Exactly solvable pieces for the spin-1/2 Heisenberg model on a modulated square lattice, J = (3/4, 1, 1/3, 1)

Spins 1/2 sit on an infinite square lattice with a periodic pattern of couplings. Its 2D cell has four sites (A1, A2, B, C), and B(1,1) is B shifted by (1,1) cells. Each cell's eight bonds form four symmetry classes:
class 1, J₁ = 3/4: A1–B(1,1), A2–B (making three-site paths)
class 2, J₂ = 1: A1–A2, A1–A2(1,0) (making chains)
class 3, J₃ = 1/3: B–C, B–C(−1,0) (making chains)
class 4, J₄ = 1: A1–C, A2–C(0,1) (making three-site paths)
H = Σ J Sᵢ·Sⱼ counts each bond once, with ħ = 1. Bound the ground-state energy per site, e.

Decimal bounds are rounded outwards (lower ones down, upper ones up). Gaps and percentages come from the printed numbers.

Let cₖ be the mean of ⟨S·S⟩ over class k. The classes have 1/2, 1/2, 1/2 and 1/2 bonds per site, so e = (3/8)c₁ + (1/2)c₂ + (1/6)c₃ + (1/2)c₄. An operator inequality on a small piece, averaged over its symmetry copies, constrains c₁, c₂, c₃ and c₄ in any state. Minimizing e under such constraints gives a lower bound. A piece's sites are numbered as listed, and a sum of spins shares its letter with its quantum number.

Single bonds allow −3/4 ≤ c₁, c₂, c₃, c₄ ≤ 1/4, so e ≥ −37/32, with the optimum c = (−3/4, −3/4, −3/4, −3/4).

Stars.
(a) On the three-arm star {A1, A2, C, B(1,1)}, K = S₂+S₃+S₄ and T = S₁+K give S₁·K = (1/2)T(T+1) − (1/2)K(K+1) − 3/8, with minimum −5/4 at (K, T) = (3/2, 1) (next −3/4 at (1/2, 0), then 1/4 at (1/2, 1)). Its bonds 1–4 (class 1), 1–2 (class 2) and 1–3 (class 4) give c₁ + c₂ + c₄ ≥ −5/4, which the last optimum's −9/4 violates.
(b) On the four-arm star {B, A2, C, C(−1,0), A1(−1,−1)}, K = S₂+S₃+S₄+S₅ and T = S₁+K give S₁·K = (1/2)T(T+1) − (1/2)K(K+1) − 3/8, with minimum −3/2 at (K, T) = (2, 3/2) (next −1 at (1, 1/2), then 0 at (0, 1/2)). Its bonds 1–2, 1–5 (class 1) and 1–3, 1–4 (class 3) give 2c₁ + 2c₃ ≥ −3/2, which the last optimum's −3 violates.
(c) The four-arm star {C, A1, B, A2(0,−1), B(1,0)} has the levels of (b). Its bonds 1–3, 1–5 (class 3) and 1–2, 1–4 (class 4) give 2c₃ + 2c₄ ≥ −3/2, which the last optimum's −3 violates.
(d) The four-arm star {A1, A2, C, A2(1,0), B(1,1)} has the levels of (b). Its bonds 1–5 (class 1), 1–2, 1–4 (class 2) and 1–3 (class 4) give c₁ + 2c₂ + c₄ ≥ −3/2, which the last optimum's −3 violates.
By (a), (b), (c) and (d), e = (5/24)(c₁ + c₂ + c₄) + (1/96)(2c₁ + 2c₃) + (7/96)(2c₃ + 2c₄) + (7/48)(c₁ + 2c₂ + c₄) ≥ −25/96 − 1/64 − 7/64 − 7/32 = −29/48, now at c = (−1/2, −1/4, −1/4, −1/2).

Complete multipartite pieces.
(e) On the square {A1, B, A2, C} (opposite corners first), K = S₁+S₂, L = S₃+S₄ and T = K+L give K·L = (1/2)T(T+1) − (1/2)L(L+1) − (1/2)K(K+1), with minimum −2 at (K, L, T) = (1, 1, 0) (next −1 at (1, 1, 1)). Its bonds 2–3 (class 1), 1–3 (class 2), 2–4 (class 3) and 1–4 (class 4) give c₁ + c₂ + c₃ + c₄ ≥ −2, which the last optimum's −3/2 satisfies.
They gain nothing, as c = (−1/2, −1/4, −1/4, −1/2) still satisfies the one inequality kept for these pieces.

Trial states give upper bounds.
Put A2 and C down and A1 and B up, reversing with each step along the second axis. Then 2 of 2, 2 of 2, 2 of 2 and 2 of 2 bonds are antiparallel, so c = (−1/4, −1/4, −1/4, −1/4) and e ≤ −37/96 < −0.3854.
On each antiparallel bond of class 1, 2 or 4, with i up and j down, now apply exp(−2iθ SˣᵢSʸⱼ), and write s = sin θ, u = cos θ. These gates commute, and a partner of spin S shortens a site's mean spin by u^(2S). Summing 2S over a site's partners gives m = 4 (A1, A2) and 2 (B, C). With g = uᵐ⁻¹, a gated bond's ⟨S·S⟩ is multiplied by gᵢgⱼ + s(gᵢ + gⱼ), and any other's by u^(2S) for each partner that its ends don't share:
  c₁ = −(1/4)u⁴ − (1/4)su − (1/4)su³
  c₂ = −(1/4)u⁶ − (1/2)su³
  c₃ = −(1/4)u⁴
  c₄ = −(1/4)u⁴ − (1/4)su − (1/4)su³
At s = 0.3, c ≈ (−0.3437, −0.3186, −0.2070, −0.3437) and e ≤ −0.4945.

Each row keeps the pieces above it, except in the last column. Gaps run from the exact fractions above to the −0.4945 of the gated state, relative to its magnitude.
pieces added | inequalities kept for these pieces (the strongest for each left side) | e ≥ | gap | e ≥ from these and single bonds
single bonds | 8 | −1.1563 | 134% | −1.1563
stars | 17 | −0.6042 | 22% | −0.6042
complete multipartite pieces | 1 | −0.6042 | 22% | −0.9896
The last column also rests on:
  for complete multipartite pieces, e = (5/24)c₁ + (1/3)c₂ + (1/3)c₄ + (1/6)(c₁ + c₂ + c₃ + c₄) ≥ −5/32 − 1/4 − 1/4 − 1/3 = −95/96
Of the inequalities kept in all rows together, 13 aren't printed above, as no bound in the table needs them.

So −0.6042 ≤ e ≤ −0.4945. The gated state leaves slack 0.2440 in (a), 0.3986 in (b), 0.3986 in (c) and 0.1754 in (d). Multiplied by 5/24, 1/96, 7/96 and 7/48, that is 46%, 4%, 26% and 23% of the gap of 0.1097 (99% in all, owing to rounding). With e ≤ −0.4945, the inequalities above force c₄ ≤ 0.019.

Varying J₄ alone also uses:
  2c₄ ≥ −1, from equal weights on the two-arm star {C, A1, A2(0,−1)}
  c₁ + 2c₂ ≥ −5/4, from equal weights on the three-arm star {A1, A2, A2(1,0), B(1,1)}
  c₁ + 2c₃ ≥ −5/4, from equal weights on the three-arm star {B, A2, C, C(−1,0)}
The bound is then a broken line:
J₄ | optimal c | e ≥
0 to 7/12 | (−1/4, −1/2, −1/2, −1/4) | −41/96 − (1/8)J₄
7/12 to 2 | (−1/2, −1/4, −1/4, −1/2) | −17/48 − (1/4)J₄